Umbrella motion of 1-fluoroaziridine

Let x measure the pyramidal distortion at N in 1-fluoroaziridine (SMILES FN1CC1), as mass-weighted distance from planarity along a relaxed path, in units of 3 √u Å. In cm⁻¹, on the whole line,

H = −1.87 d²/dx² + V, V = −29620x² + 14360x⁴.

V was fitted to MP2/def2-TZVPP energies for |x| ≤ 1.2 (rms error 700 cm⁻¹); the rounded numbers define H. Bound the lowest even and odd levels, E₀ and E₁, and their difference δ. All claims are about this model, not about experiment.

Bounds, including derived ones and any figure marked "at most", are rounded outwards (lower ones down, upper ones up). Ratios and the percentage come from the printed numbers.

V has minima of −15274.1 at x = ±1.016, with harmonic quantum 665.7. A tangent to V as a function of x² is an oscillator that lies under it:

V ≈ −15274.5 + 0.42944x² + 14360(x² − 1.031352)².

Dropping the last term gives E₀ ≥ −15274, from −15274.5 + √(1.87·0.42944). That falls short of the best upper bound below by 100% of the zero-point energy, 331.9. The tangent at x² = 1.03147 gives E₁ ≥ −15271, from −15278.0 + 3√(1.87·3.8184).

Bazley and Fox keep part of what was dropped: R² ≥ RPR for any projector P. For that take

V = −24268.4 + 7716x² + 14360(x² − 1.3)².

Its oscillator has states |n⟩ at −24268.4 + 120.120(2n + 1), and R = x² − 1.3 has ⟨n|R|n⟩ = 0.007784(2n + 1) − 1.3 and ⟨n + 2|R|n⟩ = 0.007784√((n + 1)(n + 2)). The rest of V is 14360R². With P on the first N states of a given parity, only finitely many levels move. For N = 1, R|0⟩ = −1.292|0⟩ + 0.01101|2⟩, so the even block is

[−170, −204; −204, −23666],

with lowest eigenvalue at least −23668; the first unmoved even level is −23190. The smaller of the two bounds E₀, and is still below the tangent bound. Upper ends in the table are Ritz values in the same N + 1 states.

The width, and δ, are taken from the bounds on E₀ and E₁ before rounding.

N | E₀ | width of E₀ | δ | time
1 | [−23668, −1011] | 23000 | ≤ 23000 | 10 ms
19 | [−15207, −14858] | 350 | ≤ 320 | 30 ms
38 | [−14942.17941, −14942.17940] | 1.4×10⁻⁸ | ≤ 1.2×10⁻⁸ | 70 ms
57 | [−14942.17941, −14942.17940] | 5.7×10⁻¹⁹ | ≤ 5.2×10⁻¹⁹ | 100 ms
76 | [−14942.17941, −14942.17940] | 7.1×10⁻²⁹ | ≤ 7.0×10⁻²⁹ | 200 ms
95 | [−14942.17941, −14942.17940] | 2.5×10⁻³⁸ | ≤ 2.1×10⁻³⁸ | 300 ms
114 | [−14942.17941, −14942.17940] | 6.2×10⁻⁴⁸ | ≤ 6.0×10⁻⁴⁸ | 400 ms
133 | [−14942.17941, −14942.17940] | 7.0×10⁻⁵⁷ | [1.43848×10⁻⁴⁹, 1.43849×10⁻⁴⁹] | 700 ms

The two brackets separate at N = 133. At N = 19 the lower bound on E₀ is off by at most 270 and the upper one by at most 85. The last row also gives E₂ in [−14282.027, −14282.026] and E₃ in [−14282.027, −14282.026]. Since E₀ < V(0) = 0, the ground state of 1-fluoroaziridine dips at planarity; the higher eigenvalues of the last row's matrices show that exactly 55 levels lie below the barrier. The splitting is 4.3124×10⁻³⁹ to 4.3125×10⁻³⁹ Hz. The semiclassical estimate 665.7·exp(−117.878)/√(eπ) = 1.46×10⁻⁴⁹, with the barrier integral at the harmonic level, is 1.01 times δ.

With the same V and other masses, and R chosen afresh for each:

change | kinetic coefficient | N | E₀ | δ | lower end/1.43848×10⁻⁴⁹
half the mass | 3.74 | 90 | [−14805.3, −14805.2] | [6.2825×10⁻³⁴, 6.2826×10⁻³⁴] | 4.37×10¹⁵
a quarter of the mass | 7.48 | 60 | [−14612.2, −14612.1] | [7.5582×10⁻²³, 7.5583×10⁻²³] | 5.25×10²⁶

Gaps and ratios use the printed bounds unless stated. Intermediate decimals and uncertified values are each rounded from full precision. The final bounds are the row N = 133, and the worked block is the row N = 1.